Closing an energy window from both sides: the valence electrons of BSi²⁺ at 3.20 Å

BSi²⁺, with its nuclei 3.20 Å apart along z. We keep 5 electrons in 8 localized ROHF/cc-pVDZ orbitals of the doublet, and freeze the other 12. Filled in the mean field: 1 = s(B), 2 = s(Si). Half filled: 3 = pz(Si). Empty: 4 = px(Si), 5 = py(Si), 6 = px(B), 7 = py(B), 8 = pz(B).

H = Σ h_pq E_pq + ½ Σ (pq|rs)(E_pq E_rs − δ_qr E_ps), where E_pq = a_p†a_q + b_p†b_q, and a and b annihilate up and down electrons. Our bounds are for this finite model, defined by these rounded integrals, with h_pq = h_qp, (pq|rs) = (qp|rs) = (rs|pq) and all others zero. Repulsion integrals under 3 were replaced by their mean field. All energies are in millihartree.
h11 = −2047, h22 = −2135, h33 = −1820, h44 = −1739, h55 = −1739, h66 = −1759, h77 = −1759, h88 = −1770, h12 = −24, h13 = 39, h18 = −95, h23 = 70, h28 = 34, h38 = 26, h46 = −10, h57 = −10
(11|11) = 495, (11|22) = 176, (11|33) = 205, (11|44) = 161, (11|55) = 161, (11|66) = 469, (11|77) = 469, (11|88) = 449, (22|22) = 432, (22|33) = 374, (22|44) = 381, (22|55) = 381, (22|66) = 166, (22|77) = 166, (22|88) = 200, (33|33) = 360, (33|44) = 325, (33|55) = 325, (33|66) = 193, (33|77) = 193, (33|88) = 224, (44|44) = 375, (44|55) = 333, (44|66) = 155, (44|77) = 154, (44|88) = 180, (55|55) = 375, (55|66) = 154, (55|77) = 155, (55|88) = 180, (66|66) = 482, (66|77) = 432, (66|88) = 413, (77|77) = 482, (77|88) = 413, (88|88) = 443
(13|13) = 15, (16|16) = 98, (17|17) = 98, (18|18) = 90, (23|23) = 82, (24|24) = 80, (25|25) = 80, (28|28) = 12, (34|34) = 20, (35|35) = 20, (36|36) = 4, (37|37) = 4, (38|38) = 44, (45|45) = 21, (48|48) = 3, (58|58) = 3, (67|67) = 25, (68|68) = 23, (78|78) = 23
(11|13) = 26, (11|18) = 19, (11|23) = −41, (11|28) = 11, (11|38) = −81, (11|46) = −3, (11|57) = −3, (22|13) = −26, (22|18) = 24, (22|28) = −28, (22|38) = 65, (33|13) = −21, (33|18) = 21, (33|23) = 9, (33|28) = −12, (33|38) = 50, (44|13) = −21, (44|18) = 20, (44|23) = 11, (44|28) = −20, (44|38) = 54, (55|13) = −21, (55|18) = 20, (55|23) = 11, (55|28) = −20, (55|38) = 54, (66|13) = 29, (66|18) = 10, (66|23) = −37, (66|28) = 10, (66|38) = −74, (66|46) = −3, (66|57) = −3, (77|13) = 29, (77|18) = 10, (77|23) = −37, (77|28) = 10, (77|38) = −74, (77|46) = −3, (77|57) = −3, (88|13) = 22, (88|18) = 7, (88|23) = −37, (88|28) = 8, (88|38) = −72, (88|46) = −3, (88|57) = −3
(12|13) = −3, (12|18) = 8, (12|23) = −7, (13|18) = −28, (13|28) = 4, (13|38) = −15, (16|24) = 7, (16|34) = −3, (16|36) = 11, (17|25) = 7, (17|35) = −3, (17|37) = 11, (18|23) = −10, (18|28) = −3, (18|38) = 9, (23|28) = 23, (23|38) = 15, (24|34) = 7, (24|48) = −7, (25|35) = 7, (25|58) = −7, (28|38) = −9, (34|48) = 6, (35|58) = 6, (36|68) = −7, (37|78) = −7

We want a narrow window on the energy E of the lowest doublet. Is the lower bound or the trial state more at fault? The variational 2-RDM (two-electron reduced density matrix) lower bound, or bootstrap, is a semidefinite program. Its unknowns are the one- and two-body moments (expectation values), and it minimizes ⟨H⟩ under conditions that the true state meets. The moments that it finds, the minimizer, need not be those of any state. They can be taken real, and averaged over spin rotations and the changes of orbitals' signs that leave H unchanged. For an open shell, averaging over rotations makes the program smaller but the bound weaker. We start with the sum rules ⟨N⟩ = 5, ⟨E_pq N⟩ = 5⟨E_pq⟩ and ⟨S²⟩ = ¾, and with ⟨O†O⟩ ≥ 0 for every O that removes two electrons (the P condition), adds two (Q) or moves one (G). At each step we try further conditions, going on to larger ones, up to a limit, if none gains much. We shortlist them by their results, and from that list keep the cheapest that gains at least two thirds as much as the best. We then try some larger trial states, and take the smallest that would gain more than that condition did. As if full CI were out of reach, we allow at most 856 coefficients.

For orbital 1, say, n1 = E11, m1 = 2 − n1, q1 = n1 − 1, S1 is its spin, and z1, s1 and d1 project on zero, single and double occupation. A configuration lists the number of electrons in each orbital. The upper bound comes from a cheap configuration-interaction (CI) trial state, here CI in the configurations 22100000, 02100200, 02100020, 02100002, 20120000, 20102000, 12100001 and 02200001, at −7555.751. Its main configurations, with their weights rounded down, are 22100000 90.8%, 02100200 2.2%, 02100020 2.2%, 02100002 1.7%, 20120000 1.1%, 20102000 1.1%. We start from the minimizer's likeliest configuration, and add others, now and later, in order of their gains in perturbation theory. Numbers are computed in floating point unless they are called proved. Proved bounds are rounded outwards. Unproved energies and gains can be off by 1 in their last digit, as we round them so that they add up. Working uses the printed numbers, an expectation value given without working uses the unrounded moments, and a 0 may be a small number rounded.

Step 1. P, Q and G give −7578.820, which leaves a gap of 23.069. We show a few of the moments, rounded, in units of 10⁻⁴. We mostly pick ones that differ a lot from the trial state's, or that a test below depends on.
moment | meaning | trial state | minimizer
q3 | excess electrons in pz(Si) | 23 | −1010
s3 | pz(Si) singly occupied | 9977 | 8849
z2 | s(Si) empty | 222 | 476
m1n6 | holes in s(B) times electrons in px(B) | 904 | 1278
m1n8 | holes in s(B) times electrons in pz(B) | 789 | 1611
S2·S3 | spin correlation of s(Si) and pz(Si) | 0 | 157
E83 | an electron from pz(Si) to pz(B) | −64 | −875
Against the trial state, the minimizer changes the terms of H that move no electrons by +36.77. Among the others, it saves most on moving an electron from pz(Si) to pz(B) (−9.73), then a pair from s(B) to pz(B) (−6.29), then a pair from s(Si) to px(Si) (−6.13).

Erdahl's T1 condition is ⟨O†O + OO†⟩ ≥ 0 for any sum O of products of three annihilators. The three-body terms cancel. T2 is like T1, but for products of a creator followed by two annihilators. The negative eigenvalues of the whole T1 matrix, over spin orbitals, add up to −1437 in those units, with most weight on products of the orbitals 234 (21%), 235 (21%), 118 (14%) and 238 (9%). Those of T2 add up to −16894, led by 1†13 (4%), 8†38 (4%), 1†18 (4%) and 2†23 (4%).

To find the numbered tests, we scan thousands of simple inequalities at the minimizer, and pick a few that it breaks, favouring short ones with a large estimated gain.

(1) X = n6 + n7 + n8 − m1, the electrons in s(B), px(B), py(B) and pz(B) less 2, takes integer values, so X² ≥ X.
⟨X⟩ = ⟨n6 + n7 + n8 − m1⟩ = 748 + 748 + 990 − 1766 = 720
⟨X²⟩ = ⟨m1 + n6 + n7 + n8 + 2 z1 + 2 d6 + 2 d7 + 2 d8 − 2 m1n6 − 2 m1n7 − 2 m1n8 + 2 n6n7 + 2 n6n8 + 2 n7n8⟩ = 1766 + 748 + 748 + 990 + 2(840) + 2(315) + 2(315) + 2(335) − 2(1278) − 2(1278) − 2(1611) + 2(46) + 2(219) + 2(219) = 496
⟨½X(X − 1)⟩ = ½(496) − ½(720) = −112, which is impossible. The trial state gives 23.3. Mixing in 112/135.3 ≈ 83% of the trial state would repair it, so alone it can close at most that much of the gap.

(2) An odd number of electrons in pz(Si) leaves a net spin. With Y = q3 and T = 2 S2 − S3, Y + 2Tz is odd, so its square is at least 1, and averaging over rotations gives 3Y² + 4T² ≥ 3.
⟨Y²⟩ = ⟨1 − s3⟩ = 10000 − 8849 = 1151
⟨T²⟩ = ⟨3 s2 + ¾ s3 − 4 S2·S3⟩ = 3(42) + ¾(8849) − 4(157) ≈ 6135
⟨3Y² + 4T² − 3⟩ = 3(1151) + 4(6135) − 30000 = −2007, which is impossible. The trial state gives 0.

T2′ extends T2 by letting each of its two squares add its own single annihilators, on any of the same orbitals, to O. Braces limit O to some orbitals. Three sets in braces give the orbitals for each of O's three factors. We can ask that a few orbitals have a positive reduced density matrix, with only the electron numbers and spins that the other orbitals can complete. Its higher moments are new unknowns, shared with any other condition on those orbitals.
A condition's cost is its number of Lagrange multipliers: one for an equation or inequality, and r(r + 1)/2 for each spin block with r rows, which makes 6304 for P, Q and G. Its least eigenvalue is that of its matrix at the current minimizer, in the moments' units, with a row for each distinct product of operators. Its gain is the rise in the bound when we add it and solve again. A density matrix has a row for each allowed state. Higher moments are chosen to make the least eigenvalue as large as possible, even where kept conditions share them.
To search for good orbitals for a type of condition, we estimate the gains of many choices, solve with up to three of the most promising, and list the best. Other candidates may just take the orbitals of a numbered test. In all we solve with 10 conditions, and list 8.
condition | cost | least eigenvalue | gain
(2) alone | 1 | – | 0.601
(1) alone | 1 | – | 0.314
(2) for every choice of orbitals | 56 | – | 0.601
T2′ on {2,3} | 81 | −228 | 0.997
density matrices of {1,2,3}, {2,3,5}, {2,3,7} and {2,3,8} | 416 | −25 | 4.038
density matrix of {1,6,7,8} | 847 | −4.0 | 2.603
density matrix of {1,2,3,8} | 847 | −8.0 | 8.328
T1 on {1,3,8}{2,3,8}{3,4,5,6} | 1609 | −158 | 1.328
We keep the density matrix of {1,2,3,8}, and the gap falls to 14.741.

We can also lower the upper bound. The trial state has 9 coefficients, one for each spin-adapted configuration, and we try some with more.
trial state | coefficients | fall in energy
the same CI with 21100001, 12000200, 12000020 and 20200001 added | 14 | 2.031
the same CI with 21100001, 12000200, 12000020, 20200001, 00102200, 00120020, 00120200 and 00102020 added | 18 | 3.659
CI with at most one singly occupied orbital | 168 | 3.727
CISDT (up to three electrons moved from 22100000) | 608 | 3.754
The condition gained more, so the trial state stays.

Step 2. The unit is now 10⁻³.
moment | meaning | trial state | minimizer
q3 | excess electrons in pz(Si) | 2 | −162
s3 | pz(Si) singly occupied | 998 | 818
z2 | s(Si) empty | 22 | 40
q3n4 | excess electrons in pz(Si) times electrons in px(Si) | 0 | −90
E81² | a pair from s(B) to pz(B) | −252 | −304

The negative eigenvalues of T1 add up to −68, led by 245 (24%), 116 (14%), 117 (14%) and 244 (12%). Those of T2 add up to −739, led by 2†24 (3%), 2†25 (3%), 2†23 (2%) and 6†26 (2%).

(3) The spin of px(Si) can couple to s(Si) only while that holds one electron, and S2·S4 is −¾ in a singlet and ¼ in a triplet. So S2·S4 ≤ ¼ s2.
⟨¼ s2 − S2·S4⟩ = ¼(4) − 7 = −6, which is impossible. The trial state gives 0.

(4) An odd number of electrons in s(Si), pz(Si), px(Si) and py(Si) leaves a net spin. With Y = m2 − q3 − n4 − n5 and T = S2 − S3 + S4 − S5, Y + 2Tz is odd, so 3Y² + 4T² ≥ 3.
⟨Y²⟩ = ⟨1 + m2 + n4 + n5 + 2 z2 − s3 + 2 d4 + 2 d5 − 2 m2q3 − 2 m2n4 − 2 m2n5 + 2 q3n4 + 2 q3n5 + 2 n4n5⟩ = 1000 + 84 + 94 + 94 + 2(40) − 818 + 2(17) + 2(17) − 2(−40) − 2(99) − 2(99) + 2(−90) + 2(−90) + 2(54) = 34
⟨T²⟩ = ⟨¾ s2 + ¾ s3 + ¾ s4 + ¾ s5 − 2 S2·S3 + 2 S2·S4 − 2 S2·S5 − 2 S3·S4 + 2 S3·S5 − 2 S4·S5⟩ = ¾(4) + ¾(818) + ¾(60) + ¾(60) − 2(−1) + 2(7) − 2(7) − 2(0) + 2(0) − 2(13) = 682.5
⟨3Y² + 4T² − 3⟩ = 3(34) + 4(682.5) − 3000 = −168, which is impossible. The trial state gives 0.

Three-positivity is ⟨O†O⟩ ≥ 0 for every O with terms of degree one and three, with the three-body moments as new unknowns.
We solve with 21 conditions, and list 9. From a long list like this one we also drop some at random, but never the best of all.
condition | cost | least eigenvalue | gain
(3) alone | 1 | – | 0.159
T1 on {2}{4,5}{4,5} | 11 | −7.7 | 0.210
density matrix of {2,4,5} | 104 | −0.70 | 0.379
density matrices of {1,2,3}, {2,3,5}, {2,3,7} and {2,3,8} | 416 | −0.75 | 0.690
density matrix of {2,3,4,5} | 847 | −0.28 | 2.881
density matrix of {1,6,7,8} | 847 | −0.26 | 2.484
three-positivity on {1,6,7,8} | 5732 | −4.4 | 2.032
T2 on {1,2,4,5}†{1,2,6,7}{1,4,5,6,7} | 9346 | −7.8 | 0.514
T2′ on {1,3,6,7,8} | 10455 | −14 | 3.438
We keep the density matrix of {2,3,4,5}, and the gap falls to 11.860.

trial state | coefficients | fall in energy
CI with a fixed number of electrons in each group of orbitals (2 in {1,8}, 2 in {2,4}, 1 in {3,6}, 0 in {5,7}) | 34 | −38.528
CI with at most one singly occupied orbital | 168 | 3.727
CISDT (up to three electrons moved from 22100000) | 608 | 3.754
CI with at most three singly occupied orbitals | 728 | 6.033
We move to CI with at most one singly occupied orbital, at −7559.478, and the gap falls to 8.133.

Step 3. The unit is now 10⁻⁴.
moment | meaning | trial state | minimizer
q3 | excess electrons in pz(Si) | −4 | −1114
s3 | pz(Si) singly occupied | 9925 | 8789
m1n8 | holes in s(B) times electrons in pz(B) | 814 | 1259
S3·S6 | spin correlation of pz(Si) and px(B) | 0 | 45
E83 | an electron from pz(Si) to pz(B) | 47 | −460
Against the trial state, the minimizer changes the terms of H that move no electrons by +18.66. Among the others, it saves most on moving an electron from pz(Si) to pz(B) (−5.48), then a pair from s(B) to pz(B) (−4.22), then an electron from s(B) to pz(B) (−3.04).

The negative eigenvalues of T1 add up to −290, led by 116 (33%), 117 (33%), 118 (24%) and 114 (1%). Those of T2 add up to −4394, led by 6†36 (4%), 7†37 (4%), 2†23 (3%) and 1†11 (2%).

(5) Let T = S6 + S7, the spin of px(B) and py(B), and R = S − T. They must couple to spin ½, so T·S = ½(S² + T² − R²) is 0 if T² = 0, and otherwise has these ranges: T² = ¾, −¼ to ¾; T² = 2, −½ to 1. So T² − T·S ≥ 0.
⟨T·R⟩ = ⟨S1·S6 + S2·S6 + S3·S6 + S4·S6 + S5·S6 + S6·S8 + S1·S7 + S2·S7 + S3·S7 + S4·S7 + S5·S7 + S7·S8⟩ = −4 + 0 + 45 + 0 + 2 + 22 + (−4) + 0 + 45 + 2 + 0 + 22 = 130
With T·S = T² + T·R, ⟨T² − T·S⟩ = ⟨−T·R⟩ = −130, which is impossible. The trial state gives 0.

(6) An odd number of electrons in s(B), px(B), py(B) and pz(B) leaves a net spin. With Y = m1 − n6 − n7 − n8 + 1 and T = S1 + S6 + S7 − S8, Y + 2Tz is odd, so 3Y² + 4T² ≥ 3.
⟨Y²⟩ = ⟨1 + 3 m1 − n6 − n7 − n8 + 2 z1 + 2 d6 + 2 d7 + 2 d8 − 2 m1n6 − 2 m1n7 − 2 m1n8 + 2 n6n7 + 2 n6n8 + 2 n7n8⟩ = 10000 + 3(1620) − 638 − 638 − 766 + 2(759) + 2(290) + 2(290) + 2(280) − 2(1146) − 2(1146) − 2(1259) + 2(99) + 2(114) + 2(114) = 9608
⟨T²⟩ = ⟨¾ s1 + ¾ s6 + ¾ s7 + ¾ s8 + 2 S1·S6 + 2 S1·S7 − 2 S1·S8 + 2 S6·S7 − 2 S6·S8 − 2 S7·S8⟩ = ¾(103) + ¾(59) + ¾(59) + ¾(206) + 2(−4) + 2(−4) − 2(13) + 2(1) − 2(22) − 2(22) ≈ 192
⟨3Y² + 4T² − 3⟩ = 3(9608) + 4(192) − 30000 = −408, which is impossible. The trial state gives 348. So alone it can close at most 408/756 ≈ 54% of the gap.

We solve with 10 conditions, and list 8.
condition | cost | least eigenvalue | gain
(6) alone | 1 | – | 0.089
(5) alone | 1 | – | 0.219
(5) for every choice of orbitals | 28 | – | 0.794
density matrix of {1,6,7,8} | 847 | −2.1 | 1.417
three-positivity on {3,6,7} | 1094 | −22 | 0.029
T2′ on {1,3,6,7,8} | 10455 | −105 | 2.794
T2 on {4,5,6,7}†{1,6,7,8}{2,3,5,6,7} | 12786 | −71 | 0.400
all of T1 | 15792 | −53 | 1.054
We keep T2′ on {1,3,6,7,8}, and the gap falls to 5.339.

trial state | coefficients | fall in energy
the same CI with 12100001, 21100001, 11200001, 11110100, 11101010, 11100002, 11100200 and 11100020 added | 190 | 2.183
multireference CISD (up to two electrons moved from 22100000 or 02100200) | 336 | 0.689
multireference CISD (up to two electrons moved from 22100000, 02100200 or 02100020) | 433 | 1.585
CI with at most three singly occupied orbitals | 728 | 2.306
The condition gained more, so the trial state stays.

Step 4.
moment | meaning | trial state | minimizer
n4 | electrons in px(Si) | 277 | 495
q3 | excess electrons in pz(Si) | −4 | −481
s3 | pz(Si) singly occupied | 9925 | 9413
E81 | an electron from s(B) to pz(B) | 5 | −64
E83 | an electron from pz(Si) to pz(B) | 47 | −384

The negative eigenvalues of T1 add up to −11, led by 116 (20%), 117 (20%), 126 (15%) and 127 (15%). Those of T2 add up to −3487, led by 6†26 (3%), 7†27 (3%), 6†46 (3%) and 7†57 (3%).

We solve with 10 conditions, and list 8.
condition | cost | least eigenvalue | gain
density matrices of {2,4,6}, {2,5,7}, {3,4,6} and {3,5,7} | 416 | −2.4 | 0.093
density matrix of {1,6,7,8} | 847 | 0.04 | 0.034
density matrix of {4,5,6,7} | 847 | −0.57 | 0.133
three-positivity on {4,5,6,7} | 5732 | −11 | 0.117
all of T1 | 15792 | −2.7 | 0.001
three-positivity on {2,3,4,5,8} | 21330 | −22 | 1.905
T2 on {4,5,6,7}†{2,4,5,6}{1,2,3,4,5,7,8} | 21682 | −47 | 0.152
T2 on {2,3,4,5,6,7}†{1,2,6,7,8}{1,2,3,4,5,8} | 57411 | −51 | 0.207
The last addition has cut the gain of the density matrix of {1,6,7,8} from 1.417 to 0.034. We keep three-positivity on {2,3,4,5,8}, and the gap falls to 3.434.

trial state | coefficients | fall in energy
the same CI with 12100001, 21100001 and 11200001 added | 174 | 1.753
the same CI with 12100001, 21100001, 11200001, 11110100, 11101010, 11100002, 11100200 and 11100020 added | 190 | 2.183
CISD (up to two electrons moved from 22100000) | 208 | −0.232
multireference CISD (up to two electrons moved from 22100000, 02100200 or 02100020) | 433 | 1.585
We move to the same CI with 12100001, 21100001, 11200001, 11110100, 11101010, 11100002, 11100200 and 11100020 added, at −7561.661, and the gap falls to 1.251.

Step 5.
moment | meaning | trial state | minimizer
q3 | excess electrons in pz(Si) | 0 | −67
s3 | pz(Si) singly occupied | 9928 | 9849
m1m2 | holes in s(B) times holes in s(Si) | 88 | 165
E31 | an electron from s(B) to pz(Si) | −276 | −340
E81 | an electron from s(B) to pz(B) | −98 | −100
Against the trial state, the minimizer changes the terms of H that move no electrons by +3.26. Among the others, it saves most on moving an electron from s(B) to pz(Si) (−0.44), then an electron from s(B) to pz(B) (−0.44), then a pair from s(Si) to px(Si) (−0.36).

The negative eigenvalues of T1 add up to −55, led by 224 (20%), 225 (20%), 124 (11%) and 125 (11%). Those of T2 add up to −2348, led by 6†26 (4%), 7†27 (4%), 6†36 (3%) and 7†37 (3%).

We solve with 6 conditions, and list 5.
condition | cost | least eigenvalue | gain
density matrix of {1,3,4,6} | 847 | −0.60 | 0.057
three-positivity on {1,2,3,4,6} | 21330 | −32 | 0.202
T2′ on {1,2,4,5,6,7} | 30201 | −29 | 0.091
T2 on {2,3,4,5,6,7}†{1,2,6,7,8}{1,2,3,4,5,8} | 57411 | −37 | 0.109
T2 on {2,3,4,5,6,7,8}†{1,6,7,8}{1,2,3,4,5,7} | 58464 | −34 | 0.102
We keep three-positivity on {1,2,3,4,6}, and the gap falls to 1.049.

trial state | coefficients | fall in energy
the same CI with 10120001, 10102001, 01100201 and 01100021 added | 198 | 0.201
the same CI with 10120001, 10102001, 01100201, 01100021, 12010100, 12001010, 11120000 and 11102000 added | 206 | 0.283
CI with at most three singly occupied orbitals | 728 | 0.123
We move to the same CI with 10120001, 10102001, 01100201, 01100021, 12010100, 12001010, 11120000 and 11102000 added, at −7561.944, and the gap falls to 0.766.

We stop here, as the conditions' gains have become small next to their total so far.

These five additions cost 54809. Leaving out each addition in turn would lose 1.476, 0.212, 1.053, 1.893 and 0.202. For comparison, with the last trial state, P, Q and G would leave 13.835 with all of T1 at a cost of 15792, or 1.392 with all of T2′ at a cost of 164856.

For the member of the multiplet with Sz = S, which S₊ annihilates, instead of the average over rotations, P, Q and G alone would cost 18200 and leave an energy gap of 7.251.

For the conditions that we kept, the Lagrange multipliers write H as a constant plus terms with nonnegative expectation values (a sum-of-squares certificate, too long to print). Rounding them and the trial state, checking in exact arithmetic and rounding the result outwards proves −7562.710 ≤ E ≤ −7561.943.
Evaluating the certificate in the trial state shows where the remaining gap is, rounded so as to add up: 0.117 in P, 0.016 in Q, 0.202 in G, 0.096 in the density matrix of {1,2,3,8}, 0.011 in the density matrix of {2,3,4,5}, 0.097 in T2′ on {1,3,6,7,8}, 0.133 in three-positivity on {2,3,4,5,8} and 0.094 in three-positivity on {1,2,3,4,6}. Full CI, which is affordable here, gives −7562.025, so 0.081 of the gap is the trial state's own error.